Single positivity conditions for spinless fermions on a graph of five sites and six bonds

The c are fermion operators, and n = c†c. There are N particles. Enclose the lowest eigenvalue E₀ of
  (a) H = 2n₁n₂ + 2n₁n₃ + 2n₂n₃ + 2n₂n₄ + 2n₃n₄ + 2n₄n₅ − (c†₁c₂ + c†₁c₃ + c†₂c₃ + c†₂c₄ + c†₃c₄ + c†₄c₅ + h.c.); N = 2
  (b) H = 4n₁n₂ + 4n₁n₃ + 3n₂n₃ + 4n₂n₄ + 4n₃n₄ + 3n₄n₅ − (c†₁c₂ + c†₁c₃ + c†₂c₃ + c†₂c₄ + c†₃c₄ + c†₄c₅ + h.c.); N = 2

Bounds are rounded outwards (lower ones down, upper ones up). Percentages come from the rounded numbers as printed.

(a) H is unchanged by complex conjugation and the site permutation (2 3). Average the ground state over the group that these generate, and write ≃ between operators that then have equal means. Then H ≃ −4c†₁c₂ − 2c†₂c₃ − 4c†₂c₄ − 2c†₄c₅ + 4n₁n₂ + 2n₂n₃ + 4n₂n₄ + 2n₄n₅. The aim is to write this as a constant plus positive multiples of operators P with ⟨P⟩ ≥ 0. Below, |A|² is A†A. The standard conditions D, Q and G are A†A for A made of cc, c†c† and c†c, while T1 and T2 are A†A + AA† for ccc and c†cc.

With inequalities on single sites and bonds, the operators are
  P₁ = 2 − Σn ≃ 2 − n₁ − 2n₂ − n₄ − n₅ (mean 0)
  P₂ = n₁n₂ (D)
  P₃ = |n₁(1 − n₂) − c†₁c₂|² = n₁ + n₂ − 2n₁n₂ − (c†₁c₂ + h.c.) ≃ n₁ + n₂ − 2c†₁c₂ − 2n₁n₂
  P₄ = n₂n₃ (D)
  P₅ = (1 − n₂)(1 − n₃) = 1 − n₂ − n₃ + n₂n₃ ≃ 1 − 2n₂ + n₂n₃ (Q)
  P₆ = |n₂(1 − n₃) − c†₂c₃|² = n₂ + n₃ − 2n₂n₃ − (c†₂c₃ + h.c.) ≃ 2n₂ − 2c†₂c₃ − 2n₂n₃
  P₇ = n₂n₄ (D)
  P₈ = (1 − n₂)(1 − n₄) = 1 − n₂ − n₄ + n₂n₄ (Q)
  P₉ = |n₂(1 − n₄) − c†₂c₄|² = n₂ + n₄ − 2n₂n₄ − (c†₂c₄ + h.c.) ≃ n₂ + n₄ − 2c†₂c₄ − 2n₂n₄
  P₁₀ = n₄n₅ (D)
  P₁₁ = |n₄(1 − n₅) − 2c†₄c₅|² = n₄ + 4n₅ − 5n₄n₅ − (2c†₄c₅ + h.c.) ≃ n₄ + 4n₅ − 4c†₄c₅ − 5n₄n₅
Then 4H ≃ 8P₁ + 32P₂ + 8P₃ + 13P₄ + 3P₅ + 4P₆ + 30P₇ + 2P₈ + 8P₉ + 18P₁₀ + 2P₁₁ − 21, so E₀ ≥ −21/4 = −5.25.

Allowing triangles too, the new operators are
  P₁₂ = (1 − n₄)(1 − n₅) = 1 − n₄ − n₅ + n₄n₅ (Q)
  P₁₃ = |n₄(1 − n₅) − c†₄c₅|² = n₄ + n₅ − 2n₄n₅ − (c†₄c₅ + h.c.) ≃ n₄ + n₅ − 2c†₄c₅ − 2n₄n₅
  P₁₄ = |c†₁ + c†₂ + c†₃|² = 3 − n₁ − n₂ − n₃ − (c†₁c₂ + c†₁c₃ + c†₂c₃ + h.c.) ≃ 3 − n₁ − 2n₂ − 4c†₁c₂ − 2c†₂c₃
  P₁₅ = |2c₁ − c₂ − 2c₃|² = 4n₁ + n₂ + 4n₃ − (2c†₁c₂ + 4c†₁c₃ − 2c†₂c₃ + h.c.) ≃ 4n₁ + 5n₂ − 12c†₁c₂ + 4c†₂c₃
  P₁₆ = |c†₂ + c†₃ + c†₄|² = 3 − n₂ − n₃ − n₄ − (c†₂c₃ + c†₂c₄ + c†₃c₄ + h.c.) ≃ 3 − 2n₂ − n₄ − 2c†₂c₃ − 4c†₂c₄
  P₁₇ = |c₂ + 2c₃ − 2c₄|² = n₂ + 4n₃ + 4n₄ + (2c†₂c₃ − 2c†₂c₄ − 4c†₃c₄ + h.c.) ≃ 5n₂ + 4n₄ + 4c†₂c₃ − 12c†₂c₄
Then 7H ≃ 28P₂ + 20P₄ + 3P₆ + 28P₇ + 21P₁₀ + 7P₁₂ + 7P₁₃ + 4P₁₄ + P₁₅ + 4P₁₆ + P₁₇ − 31, so E₀ ≥ −31/7 ≥ −4.4286.

For an upper bound, take the state (unnormalized; a ket lists its sites' occupations, and its own creation operators stand in the order of those sites):
  |11000⟩ + |10100⟩ + 4|10010⟩ + 5|10001⟩ + 2|01010⟩ + 5|01001⟩ + 2|00110⟩ + 5|00101⟩ + 2|00011⟩ on sites 1, 2, 3, 4 and 5, with ⟨c†₁c₂⟩ = ⟨c†₁c₃⟩ = 11/35, ⟨c†₂c₃⟩ = 2/7, ⟨c†₂c₄⟩ = ⟨c†₃c₄⟩ = 2/15, ⟨c†₄c₅⟩ = 8/21, ⟨n₁n₂⟩ = ⟨n₁n₃⟩ = 1/105, ⟨n₂n₃⟩ = 0, ⟨n₂n₄⟩ = ⟨n₃n₄⟩ = ⟨n₄n₅⟩ = 4/105
This gives −4·(11/35) − 2·(2/7) − 4·(2/15) − 2·(8/21) = −328/105 from the hopping and 4·(1/105) + 6·(4/105) = 4/15 from the interaction. So ⟨H⟩ = −20/7 ≤ −2.8571.

Hence −4.4286 ≤ E₀ ≤ −2.8571, a gap of 50% of the energy that the trial state gains by hopping (3.124). Numerically (uncertified) E₀ ≈ −2.8658, so the lower bound has over 99% of the slack.

(b) Average as before. Then H ≃ −4c†₁c₂ − 2c†₂c₃ − 4c†₂c₄ − 2c†₄c₅ + 8n₁n₂ + 3n₂n₃ + 8n₂n₄ + 3n₄n₅.

With inequalities on single sites and bonds, the operators are
  P₁ = 2 − Σn ≃ 2 − n₁ − 2n₂ − n₄ − n₅ (mean 0)
  P₂ = n₁n₂ (D)
  P₃ = |n₁(1 − n₂) − c†₁c₂|² = n₁ + n₂ − 2n₁n₂ − (c†₁c₂ + h.c.) ≃ n₁ + n₂ − 2c†₁c₂ − 2n₁n₂
  P₄ = n₂n₃ (D)
  P₅ = (1 − n₂)(1 − n₃) = 1 − n₂ − n₃ + n₂n₃ ≃ 1 − 2n₂ + n₂n₃ (Q)
  P₆ = |n₂(1 − n₃) − c†₂c₃|² = n₂ + n₃ − 2n₂n₃ − (c†₂c₃ + h.c.) ≃ 2n₂ − 2c†₂c₃ − 2n₂n₃
  P₇ = n₂n₄ (D)
  P₈ = (1 − n₂)(1 − n₄) = 1 − n₂ − n₄ + n₂n₄ (Q)
  P₉ = |n₂(1 − n₄) − c†₂c₄|² = n₂ + n₄ − 2n₂n₄ − (c†₂c₄ + h.c.) ≃ n₂ + n₄ − 2c†₂c₄ − 2n₂n₄
  P₁₀ = n₄n₅ (D)
  P₁₁ = |n₄(1 − n₅) − 2c†₄c₅|² = n₄ + 4n₅ − 5n₄n₅ − (2c†₄c₅ + h.c.) ≃ n₄ + 4n₅ − 4c†₄c₅ − 5n₄n₅
Then 4H ≃ 8P₁ + 48P₂ + 8P₃ + 17P₄ + 3P₅ + 4P₆ + 46P₇ + 2P₈ + 8P₉ + 22P₁₀ + 2P₁₁ − 21, so E₀ ≥ −21/4 = −5.25.

Allowing triangles too, the new operators are
  P₁₂ = (1 − n₄)(1 − n₅) = 1 − n₄ − n₅ + n₄n₅ (Q)
  P₁₃ = |n₄(1 − n₅) − c†₄c₅|² = n₄ + n₅ − 2n₄n₅ − (c†₄c₅ + h.c.) ≃ n₄ + n₅ − 2c†₄c₅ − 2n₄n₅
  P₁₄ = |c†₁ + c†₂ + c†₃|² = 3 − n₁ − n₂ − n₃ − (c†₁c₂ + c†₁c₃ + c†₂c₃ + h.c.) ≃ 3 − n₁ − 2n₂ − 4c†₁c₂ − 2c†₂c₃
  P₁₅ = |2c₁ − c₂ − 2c₃|² = 4n₁ + n₂ + 4n₃ − (2c†₁c₂ + 4c†₁c₃ − 2c†₂c₃ + h.c.) ≃ 4n₁ + 5n₂ − 12c†₁c₂ + 4c†₂c₃
  P₁₆ = |c†₂ + c†₃ + c†₄|² = 3 − n₂ − n₃ − n₄ − (c†₂c₃ + c†₂c₄ + c†₃c₄ + h.c.) ≃ 3 − 2n₂ − n₄ − 2c†₂c₃ − 4c†₂c₄
  P₁₇ = |c₂ + 2c₃ − 2c₄|² = n₂ + 4n₃ + 4n₄ + (2c†₂c₃ − 2c†₂c₄ − 4c†₃c₄ + h.c.) ≃ 5n₂ + 4n₄ + 4c†₂c₃ − 12c†₂c₄
Then 7H ≃ 56P₂ + 27P₄ + 3P₆ + 56P₇ + 28P₁₀ + 7P₁₂ + 7P₁₃ + 4P₁₄ + P₁₅ + 4P₁₆ + P₁₇ − 31, so E₀ ≥ −31/7 ≥ −4.4286.

For an upper bound, take the state:
  |11000⟩ + |10100⟩ + 4|10010⟩ + 6|10001⟩ + 2|01010⟩ + 6|01001⟩ + 2|00110⟩ + 6|00101⟩ + 2|00011⟩ on sites 1, 2, 3, 4 and 5, with ⟨c†₁c₂⟩ = ⟨c†₁c₃⟩ = 22/69, ⟨c†₂c₃⟩ = 41/138, ⟨c†₂c₄⟩ = ⟨c†₃c₄⟩ = 8/69, ⟨c†₄c₅⟩ = 8/23, ⟨n₁n₂⟩ = ⟨n₁n₃⟩ = 1/138, ⟨n₂n₃⟩ = 0, ⟨n₂n₄⟩ = ⟨n₃n₄⟩ = ⟨n₄n₅⟩ = 2/69
This gives −4·(22/69) − 2·(41/138) − 4·(8/69) − 2·(8/23) = −209/69 from the hopping and 8·(1/138) + 11·(2/69) = 26/69 from the interaction. So ⟨H⟩ = −61/23 ≤ −2.6521.

Hence −4.4286 ≤ E₀ ≤ −2.6521, a gap of 59% of the energy that the trial state gains by hopping (3.029). Numerically E₀ ≈ −2.6647, so the lower bound has over 99% of the slack.